One biased qubit and two modes with transverse coupling

With Pauli matrices X, Y, Z and untruncated oscillators a and b, in units of a's quantum,
H = 0.1X + 0.25Z + a†a + b†b + 0.8X(a + a†) + 0.5X(b + b†).
Bound the ground energy E from below, by sums of squares and by constraints on the ground state's moments.

Bounds are rounded outwards (lower ones down, upper ones up). Gaps and percentages come from the printed numbers, unless stated otherwise.

H is real. A Ritz state with up to 12 quanta gives E ≤ −1.018984, which is S ≈ 0.750 below the uncoupled level at −0.269. Dropping the squares A†A with A = 0.8X + a and A†A with A = 0.5X + b leaves −0.89 + 0.1X + 0.25Z, so E ≥ −1.1593, a gap of 0.19 S.

Any other squares A†A may be dropped too, if what remains acts on the qubit alone. Letting A combine a, a†, b, b† and qubit operators of the same symmetry gives −1.0512, closing 77% of that gap. Further terms in A, the best pair first, with the runners-up in brackets:
Za and Za†: −1.0369, 87% closed (in their place, the pair with Zb would reach about −1.0436 and that with Xa −1.0503).
iYa and iYa†: −1.0283, 93% closed (in their place, the pair with Xb would reach about −1.0327 and that with Xa −1.0332).
Zb and Zb†: −1.0274, 94% closed (in their place, the pair with Xa would reach about −1.0282 and that with iYb −1.0282).
iYb and iYb†: −1.0249, 96% closed (in their place, the pair with Xa would reach about −1.0263 and that with Xb −1.0274).

Pruned and rounded, such a certificate is H = R + Σ Qᵢⱼvᵢ†vⱼ, with Q positive semidefinite and given by its lower triangle:
v = (X, iY, Z, a, a†, b, b†, Za, Za†),
Q = [0.573; −0.133, 0.407; −0.021, 0.05, 0.042; 0.36, −0.016, 0.02, 0.472; 0.021, −0.031, −0.02, −0.003, 0.011; 0.481, −0.028, 0.016, −0.008, 0, 0.992; 0.019, −0.028, −0.016, 0, 0.008, 0, 0.008; −0.033, 0.391, −0.016, 0.008, 0.001, 0.007, −0.002, 0.509; −0.018, 0.028, 0.016, −0.001, −0.008, 0.002, −0.007, 0.003, 0.008].
Expanding reproduces H's terms with oscillators, for example:
Xa: 0.36 + 0.021 + 0.391 + 0.028 = 0.8
Xb: 0.481 + 0.019 = 0.5
a†a: 0.472 + 0.011 + 0.509 + 0.008 = 1
b†b: 0.992 + 0.008 = 1
a: −0.016 + 0.016 = 0
iYa: 0.033 − 0.018 + 0.016 − 0.031 = 0
Za: 0.02 − 0.02 = 0
iYb: 0.028 − 0.028 = 0
Zb: 0.016 − 0.016 = 0
a²: −0.003 + 0.003 = 0
What remains is R = −1.049, so E ≥ −1.049. This short version closes 79% of the first gap.

Allowing every A that is linear in the oscillators is the same as minimizing ⟨H⟩ over moments of degree 2 with all ⟨A†A⟩ ≥ 0, and gives −1.0249. An eigenstate also has ⟨[H, O]⟩ = 0, which that optimum violates. Of the most violated cases, these four gain most, with shares from unrounded bounds:
[H, Xa] = −0.8 − Xa + 0.5iYa has the mean 0.018. Imposed alone, it closes 5.1% of what is left.
[H, Za] = −0.8iY − 0.2iYa − Za − 1.6i(Ya² + Ya†a) − i(Yab + Yb†a) has the mean 0.037. Imposed alone, it closes 4.7% of what is left.
[H, Xb] = −0.5 − Xb + 0.5iYb has the mean 0.011. Imposed alone, it closes 1.9% of what is left.
[H, Zb] = −0.5iY − 0.2iYb − Zb − 1.6i(Yab + Ya†b) − i(Yb² + Yb†b) has the mean 0.023. Imposed alone, it closes 1.9% of what is left.
A ground state has ⟨O†[H, O]⟩ ≥ 0 as well, since O cannot lower its energy. The cases that limit the fourth moments are
O = a²: ⟨1.6Xa†²a + 2a†²a²⟩ ≤ 0.
O = ab: ⟨0.5Xa†b†a + 0.8Xa†b†b + 2a†b†ab⟩ ≤ 0.
O = b²: ⟨Xb†²b + 2b†²b²⟩ ≤ 0.

In the table O runs over the products whose commutator fits the degree, and ⟨Oᵢ†[H, Oⱼ]⟩ is a positive matrix.
constraints | moments | lower bound | gap/S | time
degree 2: squares | 32 | −1.0249 | 0.0079 | 20 ms
and [H, O] | 32 | −1.01973 | 9.9e-4 | 10 ms
and O†[H, O] | 32 | −1.01969 | 9.4e-4 | 30 ms
degree 4: squares alone | 145 | −1.0249 | 0.0079 | 0.1 s
and O†[H, O] for O = a², ab, b² | 145 | −1.01945 | 6.2e-4 | 60 ms
and [H, O] | 145 | −1.01916 | 2.3e-4 | 0.1 s
and O†[H, O] | 145 | −1.019014* | 4.0e-5 | 0.2 s
*Proved, but the solver was too inaccurate to tell whether these constraints give more.
Squares of degree 4 alone gain nothing, as their quartic terms cannot cancel. The solver's residuals are bounded with the ground state's ‖aᵏψ‖ ≤ 0.8ᵏ and ‖bᵏψ‖ ≤ 0.5ᵏ, which follow from taking those powers for O. Maximizing ⟨H⟩ under the last row's constraints gives E ≤ −1.018920 with no trial state.

With ⟨H⟩ held below the Ritz bound, the sixth row encloses these moments of the equal mixture of ground states:
moment | first row's optimum (uncertified) | proved
⟨X⟩ | −0.829 | [−0.92, −0.89]
⟨Z⟩ | −0.266 | [−0.232, −0.225]
⟨Xa⟩ | −0.761 | [−0.762, −0.758]
⟨Xb⟩ | −0.476 | [−0.476, −0.474]
⟨a²⟩ | 0.609 | [0.607, 0.609]
⟨a†a⟩ | 0.589 | [0.587, 0.592]
⟨b†b⟩ | 0.230 | [0.229, 0.232]